Sums of squares for the compass chain in a field

Each cell n ∈ ℤ has two spins ½, with Pauli matrices (Xₙ, Yₙ, Zₙ) and (X′ₙ, Y′ₙ, Z′ₙ), and

H = Σₙ [−XₙX′ₙ − Z′ₙZₙ₊₁ − 0.5 (Zₙ + Z′ₙ)].

Bound the ground-state energy per cell, e, by writing H as a constant plus squares.

Bounds are rounded outwards (lower ones down, upper ones up), but values after ≈ are rounded to the nearest. Gaps come from the printed numbers.

Term by term, e ≥ −3. Anticommuting terms do better: (−X₁X′₁ − Z′₁Z₂)² = 2, which leaves −0.5Z₁ and −0.5Z′₁, so e ≥ −0.5 − 0.5 − √2 ≥ −2.415.

A square A†A has a nonnegative mean, and a Pauli string's lies in [−1, 1]. Write ≃ for equality once summed over translates.
A = 7 − 2Z′₁ − 4X₁X′₁ − 4Z′₁Z₂ has A†A = 85 − 28Z′₁ + 16Z₂ − 56X₁X′₁ − 56Z′₁Z₂ ≃ 85 + 16Z₁ − 28Z′₁ − 56X₁X′₁ − 56Z′₁Z₂.
The summand of H is then ≃ (1/56) A†A − 85/56 − (11/14) Z₁, so e ≥ −85/56 − 11/14 = −129/56 ≈ −2.3036.

A better choice:
B = 5 + Z₂ − 9X₁X′₁ − 8iX₁Y′₁ − 3Z′₁Z₂ has B†B = 180 − 150Z′₁ + 10Z₂ − 90X₁X′₁ − 30Z′₁Z₂ + 30X₁X′₁Z₂ ≃ 180 + 10Z₁ − 150Z′₁ − 90X₁X′₁ − 30Z′₁Z₂ + 30X₁X′₁Z₂.
C = 11 − 4Z₂ + 2iX₁Y′₁ − 6Z′₁Z₂ − 4X₂X′₂ has C†C = 193 + 48Z′₁ − 88Z₂ − 132Z′₁Z₂ − 88X₂X′₂ − 24X₁X′₁Z₂ ≃ 193 − 88Z₁ + 48Z′₁ − 88X₁X′₁ − 132Z′₁Z₂ − 24X₁X′₁Z₂.
The summand of H is then ≃ 0.005 B†B + 0.00625 C†C − 2.10625 − 0.05 Z′₁ − 0.025 Z′₁Z₂, so e ≥ −2.10625 − 0.05 − 0.025 = −2.18125.

Matrix-product states of bond dimension χ give e ≤ −2.166479 (χ = 2) and −2.166482 (χ = 4 to 32). From its unrounded means, the best has ⟨B†B⟩ = 0.55 and ⟨C†C⟩ = 1.03. With their weights these contribute 0.0028 + 0.0064 = 0.0092 to its excess of about 0.0148 over −2.18125, and the leftover strings the rest. The best product state found has −2.000000, which puts the correlation energy at about 0.166482. Gaps to −2.166482 below are fractions of that.

A semidefinite program finds the best squares built from all strings, of limited length, in a window of sites (ordered 1, 1′, 2, …), with leftover terms of H bounded by their size:

most factors | most sites spanned | window | strings | e ≥ | gap | time
1 | 1 | 4 | 13 | −2.415 | 149% | 0.02 s
1 | 1 | 12 | 37 | −2.415 | 149% | 0.02 s
2 | 2 | 4 | 40 | −2.1701 | 2.2% | 0.02 s
2 | 2 | 10 | 112 | −2.16744 | 0.58% | 0.07 s
2 | 3 | 6 | 100 | −2.16674 | 0.15% | 0.06 s
3 | 3 | 4 | 112 | −2.1701 | 2.2% | 0.05 s
3 | 3 | 6 | 208 | −2.16661 | 0.077% | 0.1 s
2 | 3 | 10 | 184 | −2.16668 | 0.12% | 0.1 s
3 | 3 | 8 | 304 | −2.166491 | 0.0054% | 0.3 s
3 | 3 | 12 | 496 | −2.166485 | 0.0018% | 0.9 s

So −2.166485 ≤ e ≤ −2.166482. The lower bound comes from the row (3, 3, 12), by a separate certificate that is not printed.

uncertified mean | best row's optimum | trial state
XₙX′ₙ | 0.332 | 0.332
Z′ₙZₙ₊₁ | 0.892 | 0.892
Zₙ | 0.942 | 0.942
Z′ₙ | 0.942 | 0.942
XₙX′ₙZₙ₊₁ | 0.305 | 0.305